TM gap above band 1 of a square photonic crystal of square rods, with plane group p4mm

Light in the plane of an infinite crystal obeys −∇²E = (2πν)² εE, for the field perpendicular to the plane, where ν is 1 over the vacuum wavelength. The cell is spanned by perpendicular vectors of length 1. With centres in fractional coordinates, ε = 16 in a square of side 0.2 (parallel to the axes) centred at (0, 0); ε = 16 in a square of side 0.14 (parallel to the axes) centred at (1/2, 1/2); and ε = 1 elsewhere. Bound max ν₁(k) and min ν₂(k) over the Brillouin zone.

Bounds, including that on |k|, are rounded outwards (lower ones down, upper ones up). So are the percentages that bound gap/midgap, which come from the printed bounds on ν.

Wave vectors are listed in the reciprocal basis, so exp(2πi G·r) is periodic for integers G = (h, j), and |G|² = h² + j². The squares fill f = 0.2² ≈ 0.04000 and 0.14² ≈ 0.01960 of the cell. So ε has mean 1.894 and Fourier coefficients 15 × Σ f F S, where F is the product of sin x/x at x = π × side × each Cartesian component of G, and S is the mean of exp(−2πi G·r) over the centres. These are the first few, with each entry calculated from unrounded values:

G | G² | F | S | coefficient
(1, 0) | 1 | 0.935, 0.968 | 1, −1 | 0.277
(1, 1) | 2 | 0.875, 0.937 | 1, 1 | 0.801
(2, 0) | 4 | 0.757, 0.876 | 1, 1 | 0.712
(2, 1) | 5 | 0.708, 0.848 | 1, −1 | 0.175
(2, 2) | 8 | 0.573, 0.767 | 1, 1 | 0.569
(3, 0) | 9 | 0.505, 0.734 | 1, −1 | 0.087
(3, 1) | 10 | 0.472, 0.711 | 1, 1 | 0.492

Write [g] for a function's matrix in the kept plane waves. Ritz's method, with [ε], gives upper bounds. By Cauchy–Schwarz, multiplication by a positive g is at least the operator that is [1/g]⁻¹ on those waves and 0 on the rest. Apply that to g = c − ε, with a constant c > 16. The omitted waves then decouple and see ε = c. So replacing [ε] by c − [1/g]⁻¹ gives lower bounds, so long as each omitted wave has |k + G|² ≥ cν².

For example, at k = (1/2, 0) keep the two waves with |k + G|² = 0.25, the next having 1.25. The better standing wave puts 0.0596 + 0.0184 of its square in the squares, so ν₁² ≤ 0.25/(0.0780×16 + 0.9220×1), or ν₁ ≤ 0.340. For ν = 0.238, c ≈ 22.07, and the replacement's larger eigenvalue is c − 1/(0.0780×0.16474 + 0.9220×0.047461) ≈ 4.405, at most |k|²/ν² ≈ 4.414. So ν₁ ≥ 0.238 there.

Symmetry and time reversal leave 1/8 of the zone, a triangle with corners Γ = (0, 0), X = (1/2, 0) and M = (1/2, 1/2). There |k| ≤ 0.708, so c = (least omitted |G| − 0.708)²/0.48², rounded down, serves up to ν = 0.48. Where a coarse search puts the edges:

waves | next G² | c | ν₁ at M | ν₂ at X | time
13 | 5 | 10.1 | ≤ 0.367, no lower bound | ≤ 0.377, no lower bound | 4 ms
45 | 16 | 47 | [0.336, 0.349] | [0.350, 0.367] | 8 ms
137 | 45 | 156 | [0.3449, 0.3468] | [0.3621, 0.3640] | 35 ms
349 | 113 | 427 | [0.34612, 0.34651] | [0.36333, 0.36380] | 0.4 s

With 349 waves, the symmetry points and corners have:

k | vacuum ν² | ν₁ | ν₂
Γ | 0, 1 (×4) | [0.000, 0.001] | [0.443, 0.444]
X | 1/4 (×2) | [0.301, 0.302] | [0.363, 0.364]
M | 1/2 (×4) | [0.346, 0.347] | [0.429, 0.430]

The quadratic form is convex in k. So on a triangle, the top Ritz value in the centre's lowest state is greatest at a corner, and bounds ν₁ from above. Five triangles give ν₁ ≤ 0.3539:

corners | its ν there
Γ, X, (1/4, 1/4) | 0.0480, 0.3456, 0.2465
(1/4, 1/4), X, (1/2, 1/4) | 0.2592, 0.3161, 0.3440
(1/4, 1/4), (1/2, 1/4), (3/8, 3/8) | 0.2606, 0.3417, 0.3298
(3/8, 3/8), (1/2, 1/4), (1/2, 3/8) | 0.3322, 0.3281, 0.3439
(3/8, 3/8), (1/2, 3/8), M | 0.3363, 0.3420, 0.3539

For ν₂, take the lower-bound form, replace it by its tangent in k at the centre, and add a large penalty, of rank one, on its own lowest state there. The least eigenvalue is then at most ν₂², and concave in k, so it's least at a corner. Five triangles give ν₂ ≥ 0.3319:

corners | its ν there
Γ, (1/4, 0), (1/4, 1/4) | 0.4353, 0.4191, 0.4077
(1/4, 0), (3/8, 1/8), (1/4, 1/4) | 0.4176, 0.3932, 0.4135
(1/4, 0), X, (3/8, 1/8) | 0.4151, 0.3367, 0.3940
(1/4, 1/4), X, (1/2, 1/4) | 0.4013, 0.3319, 0.3759
(1/4, 1/4), (1/2, 1/4), M | 0.3857, 0.3819, 0.4128

Now bisect the worst cell repeatedly, each half keeping its parent's bound if that is better.

triangles | max ν₁ ≤ | min ν₂ ≥ | gap/midgap ≥ | time
1 + 1 | 0.4558 | 0.3109 | not proved | 83 ms
5 + 5 | 0.3539 | 0.3319 | not proved | 0.5 s
20 + 20 | 0.3466 | 0.3626 | 4.5% | 2.1 s
20 + 80 | 0.3466 | 0.3633 | 4.7% | 7.7 s

So 0.3466 < ν < 0.3633 has no TM mode. Conversely ν₁ ≥ 0.34612 at M and ν₂ ≤ 0.3638 at X, which encloses both edges and limits the ratio to 5.0%. Before rounding, the cutoff's uncertainty in those two levels makes up nearly all of the enclosures' combined width. Those two Ritz states hold 86% and 59% of their electric energy where ε = 16.

TE modes fill this gap: band 1 runs from 0 at Γ to above 0.479 at M.

With 145 waves and other sizes:

side | max ν₁ | min ν₂
0.17, 0.11 | [0.379, 0.384] | [0.401, 0.405]
0.19, 0.13 | [0.355, 0.358] | [0.374, 0.378]
0.21, 0.15 | [0.334, 0.337] | [0.348, 0.352]
0.23, 0.17 | [0.316, 0.319] | [0.325, 0.329]